A donor in a parabolic wire

The confinement has ω_x = 0.25 and ω_y = 0.5. In effective atomic units and without spin, H = ½p² + 0.03125x² + 0.125y² − 1/r. Enclose E, the lowest level with odd parity under x → −x, even parity under y → −y and odd parity under z → −z, in the 3D continuum.

Bounds, including intermediate ones, are rounded outwards (lower ones down, upper ones up). Gaps and percentages come from the printed numbers.

Expanded, H = H₀ − 1/r with H₀ = ½p² + 0.03125x² + 0.125y². Its normal modes have Ω = 0.25 along x, with one quantum of 0.25 for the odd parity; Ω = 0.5 along y, and motion along z is free. So its spectrum in the sector starts at E₀ = 0.625.

Dropping the harmonic terms leaves the Coulomb level n = 3, so E ≥ −1/18. Giving 0.185p² to the attraction puts its level n = 3 at −(1/18)/0.37. Then H₀ − 0.185p² starts at 0.625·√0.63 ≥ 0.4960. Together, E ≥ 0.3458. From above, the trial function r² e^(−λr) with nℓ, abs(m) = 3d, 1 has ⟨H⟩ = 0.5λ² − (1/3)λ + 0.4375/λ², and λ = 1.1 gives E ≤ 0.6000.

To prove E ≥ ε, show that H − ε has no negative eigenvalue. For a share t of the kinetic energy, write H − ε = [t(p² + λ²)/2 − 1/r] + W. The bracket is diagonal in the Sturmians, which are Coulomb functions with the common exponent λ and ⟨1/r⟩ = 1. Its entries are tλn − 1, with n = radial nodes + ℓ + 1, so only the first few are negative. If W ≥ 0, then W ≥ WP(PWP)⁻¹PW for any projector P (Aronszajn), and with P on a few Sturmians that leaves a finite matrix. For one function φ, with w = ⟨s, Wφ⟩ on each Sturmian s, the determinant changes sign, so that one negative eigenvalue is lifted, if ⟨φ, Wφ⟩ + Σw²/(tλn − 1) < 0. Sturmians left out of a table have w = 0.

Take t = 0.23, λ = 1.2 and ε = 0.382. Then H₀ − 0.115p² starts at 0.625·√0.77 ≥ 0.54843. That is at least ε + tλ²/2 = 0.5476, so W ≥ 0. For the single Sturmian φ with nℓ, abs(m) = 3d, 1,
  Wφ = [2.772/r − 1.102 + 0.03125x² + 0.125y²]φ.
The table has each operator's element between s and φ at λ = 1. By scaling, w is their sum with the weights −1.102/1.2 ≈ −0.91833, 0.03125/1.2³ ≈ 0.018084 and 0.125/1.2³ ≈ 0.072338, plus 2.772 for s = φ.
s (nℓ, abs(m)) | overlap | x² | y² | w | tλn − 1 | w²/(tλn − 1)
3d, 1 | 3 | 18 | 6 | 0.7766 | −0.172 | −3.506
4d, 1 | −√6/2 | −9√6 | −3√6 | 0.1945 | 0.104 | 0.3638
5d, 1 | 0 | 18√21/7 | 6√21/7 | 0.4972 | 0.38 | 0.6505
5g, 3 | 0 | 15√2/2 | −15√2/2 | −0.5755 | 0.38 | 0.8716
5g, 1 | 0 | −45√14/14 | −15√14/14 | −0.5075 | 0.38 | 0.6778
6d, 1 | 0 | −9√14/14 | −3√14/14 | −0.1015 | 0.656 | 0.01570
6g, 3 | 0 | −3√5/2 | 3√5/2 | 0.1820 | 0.656 | 0.05049
6g, 1 | 0 | 9√35/14 | 3√35/14 | 0.1605 | 0.656 | 0.03927
The last column and ⟨φ, Wφ⟩ = 0.7766 add up to −0.060 < 0. That lifts the bracket's only negative entry, so E ≥ 0.382.

Now P takes all Sturmians with n ≤ N. The upper bound is Rayleigh–Ritz's in the same shells, with its own λ, and both are checked in interval arithmetic.
N | functions | λ | t | lower | upper | gap/binding | seconds, given λ
3 | 1 | 1.2 | 0.23 | 0.382 | 0.60 | 1.2 | 0.01
4 | 2 | 0.95 | 0.3 | 0.387 | 0.57 | 1.0 | 0.01
5 | 5 | 1.3 | 0.183 | 0.409 | 0.487 | 0.44 | 0.02
7 | 14 | 1.5 | 0.136 | 0.427 | 0.459 | 0.18 | 0.02
9 | 30 | 1.5 | 0.13 | 0.4367 | 0.4506 | 0.078 | 0.02
12 | 70 | 1.5 | 0.125 | 0.4436 | 0.4477 | 0.023 | 0.04
16 | 168 | 1.5 | 0.123 | 0.44580 | 0.44651 | 0.0040 | 0.2
22 | 440 | 2 | 0.077 | 0.446300 | 0.446347 | 2.6e-4 | 0.6
The binding energy obeys 0.178653 ≤ E₀ − E ≤ 0.178700, and relative gaps use its lower end. The earlier lower bounds fall short of the best upper one by 281% (free atom), 56% (shared kinetic energy) and 36% (one-function projection).

Keeping only the lowest angular momenta, at N = 16 and the same λ, with t searched afresh:
max ℓ | its weight in ψ at N = 22 (uncertified) | lower | upper
2 | 0.7368 | 0.385 | 0.56
4 | 0.1994 | 0.417 | 0.478
6 | 0.0480 | 0.432 | 0.457
8 | 0.0118 | 0.4404 | 0.4499
10 | 0.0030 | 0.4439 | 0.4477

The best Ritz function's moments (uncertified), with the first trial's in brackets, are ⟨1/r⟩ ≈ 0.260 (0.367), ⟨x²⟩ ≈ 5.36 (4.96), ⟨y²⟩ ≈ 0.964 (1.65) and ⟨z²⟩ ≈ 15.9 (4.96).

Other levels, bounded the same way:
sector | level | lower | upper | level − E ≥ | ≤
even in x, even in y, even in z | 1 | −0.38776 | −0.38775 | −0.83411 | −0.83405
even in x, even in y, odd in z | 1 | 0.13385 | 0.13387 | −0.31250 | −0.31243
odd in x, even in y, even in z | 1 | 0.25259 | 0.25260 | −0.19376 | −0.19370

Varying a factor on the confining frequencies:
factor | E₀ | binding at least | at most
0.3 | 0.1875 | 0.12704 | 0.12705
0.7 | 0.4375 | 0.16183 | 0.16186
1 | 0.625 | 0.17865 | 0.17870
1.4 | 0.875 | 0.19551 | 0.19591